Is there a gap in a qubit chain with the moves 0011 ↔ 0101, 1001 ↔ 1010 and 1101 ↔ 1110?

Each site of an infinite chain has the states |0⟩, |1⟩, and H = Σhᵢ, where hᵢ acts on 4 consecutive sites as P₁ + 3P₂ + P₃ + (1/2)P₄, with orthogonal projectors on
P₁: |0011⟩ + 3|0101⟩
P₂: 2|1001⟩ − |1010⟩
P₃: 2|1101⟩ − 3|1110⟩
P₄: |1100⟩
Bound Δ, the infimum of the positive spectrum over all finite defects and domain walls between zero-energy states.

All bounds are rounded outwards (lower ones down, upper ones up). The percentage width comes from the printed bounds, as does the percentage after “at least”, which is rounded down.

The moves conserve the count N(1). Up to period 3, the repeating patterns on which no term acts are 0 and 1.

Upper bounds. H maps a finite defect in such patterns only to other shapes and positions of it, and any positive level among these is at least Δ (z is the Bloch phase per step, tried at ±1). A search of hundreds of defects for low levels gave these examples:
- …000 111… and …000 10 111… form a closed class, which stays in place. On it 10H = [[1,3], [3,9]]. Here there is 1 zero mode, and the next level is 1.
- …000 11 000…, …000 101 000… and …000 1001 000… form a closed class, which stays in place. On it 10H = [[6,3,0], [3,15,−12], [0,−12,24]]. Here the lowest level is at most 0.3794, a root of 100x³ − 450x² + 441x − 108.
- …111 0 111… only hops, in steps of 1. On it 13H = 13 − 6z − 6z⁻¹. At z = 1 this is 1/13.
- …000 100 111… reaches more than 1000 shapes. Keeping 3, 10, 40, 200, 1000 of them, always adding the narrowest neighbour (widths up to 4, 7, 22, 102, 502), and minimizing ⟨H²⟩/⟨H⟩, which ignores zero modes, gives Δ ≤ 0.931, 0.105, 0.0273766, 0.0273734, 0.0273734.

On 5 sites, h₁+h₂ splits the strings on which it acts into connected classes:
00011 00101 (and 2 more with this spectrum): [[1,3], [3,9]]/10, eigenvalues 0, 1
00110 01001 01010: [[1,0,3], [0,24,−12], [3,−12,15]]/10, characteristic polynomial x(50x² − 200x + 123), eigenvalues 0, (20 − √154)/10, (20 + √154)/10
01100 (and 1 more with this spectrum): 1/2
10010 10100: [[12,−6], [−6,3]]/5, eigenvalues 0, 3
10011 10101: [[25,−9], [−9,15]]/10, characteristic polynomial 50x² − 200x + 147, eigenvalues (20 − √106)/10, (20 + √106)/10
11001 11010 11100: [[377,−156,0], [−156,118,−60], [0,−60,155]]/130, characteristic polynomial 260x³ − 1300x² + 1435x − 209, eigenvalues 0.171, 1.35, 3.48
11011 11101 11110: [[4,−6,0], [−6,13,−6], [0,−6,9]]/13, eigenvalues 0, 7/13, 19/13

On 7 sites, h₁+h₂+h₃+h₄ has these lowest classes:
0001101 0001110 0010011 0010101 0010110: [[53,−60,0,39,0], [−60,103,0,0,39], [0,0,325,−117,0], [39,0,−117,312,0], [0,39,0,0,117]]/130, eigenvalues 0.0365, 0.742, 1.25, 1.60, …
the 9 strings connected to 0011001: eigenvalues 0.0672, 0.213, 1.13, 1.47, …
0011011 0011101 0011110 0100111 0101011 0101101 0101110: [[53,−60,0,0,39,0,0], [−60,143,−60,0,0,39,0], [0,−60,103,0,0,0,39], [0,0,0,325,−117,0,0], [39,0,0,−117,312,0,0], [0,39,0,0,0,157,−60], [0,0,39,0,0,−60,207]]/130, eigenvalues 0.0313, 0.509, 1, 1.43, …
1000110 1001001 1001010 1001100 1010001 1010010 1010100: [[1,0,3,0,0,0,0], [0,48,−12,0,−12,0,0], [3,−12,39,0,0,−12,0], [0,0,0,30,0,0,−9], [0,−12,0,0,6,0,0], [0,0,−12,0,0,30,−12], [0,0,0,−9,0,−12,21]]/10, eigenvalues 0.0634, 0.251, 0.857, 2.44, …
1000111 1001011 1001101 1001110 1010011 1010101 1010110: [[13,39,0,0,0,0,0], [39,429,0,0,−156,0,0], [0,0,365,−60,0,−117,0], [0,0,−60,415,0,0,−117], [0,−156,0,0,403,−117,0], [0,0,−117,0,−117,390,0], [0,0,0,−117,0,0,195]]/130, eigenvalues 0.0667, 1.08, 1.47, 2.30, …

Lower bounds. Let εₘ be the least nonzero level of m consecutive terms with open ends. Terms more than 3 apart commute, so their products are ≥ 0, and ‖h‖ ≤ 3. Squaring the block and adding its translates, as Knabe did, then gives Δ ≥ (mεₘ − 3² × 3)/(m − 3), which no length below makes positive. More flexibly, a semidefinite program makes Σᵢⱼhᵢhⱼ/(m − |i − j|) − γΣhᵢ/m + Y⊗1 − 1⊗Y ≥ 0 on the block, where Y acts on the excited states of m − 1 terms, within each class of strings that they connect. Over all translates Y cancels and only distant products are missing, so H² ≥ γH and Δ ≥ γ.
m | largest matrix | εₘ ≥ | in the class of | unknowns in Y | γ | seconds
4 | 10 | 0.0313 | 0011011 | 93 | fails (≈ −2.4) | 0.07
5 | 20 | 0.0292 | 00110111 | 342 | fails (≈ −0.23) | 0.2
6 | 35 | 0.0232 | 100011001 | 1175 | 0.00822 | 1
7 | 68 | 0.0233 | 1000110011 | 4087 | 0.0273723 | 15
8 | 124 | 0.0233 | 10001100111 | – | not run | 0.3
9 | 241 | 0.0233 | 100011001111 | – | not run | 0.4

What mattered at m = 6. Each version of that inequality is limited by a worst block state (uncertified), whose products at distance 0, 1, … add up to about the best γ, in units of its energy. With Y = 0 it has 47, ≈0, 2, 50, 1, ≈0% of its energy on successive terms, whereas Y forces equal shares.
version | % of its energy in the leading parts of h | products by distance | γ
Y = 0 | P₂: 98, P₁: 2, P₄: <1 | 2.950, −0.171, 0.085, −5.189, ≈0, ≈0 | none
no products beyond distance 3 | P₂: 42, P₁: 31, P₄: 23, P₃: 4 | 1.732, −0.299, −0.837, −1.003 | none
full | P₁: 74, P₂: 14, P₄: 7, P₃: 5 | 1.2325, −0.1718, −0.9053, −0.2687, 0.0810, 0.0406 | 0.00822

So 0.0273723 ≤ Δ ≤ 0.0273734, a width of 0.0040% of the upper bound. The level ε₉ ≤ 0.0234, with 21, ≈0, 1, 48, ≈0, 30, <1, ≈0, ≈0% of its energy on successive terms, lies at least 14% below Δ: the ends put it inside the bulk gap.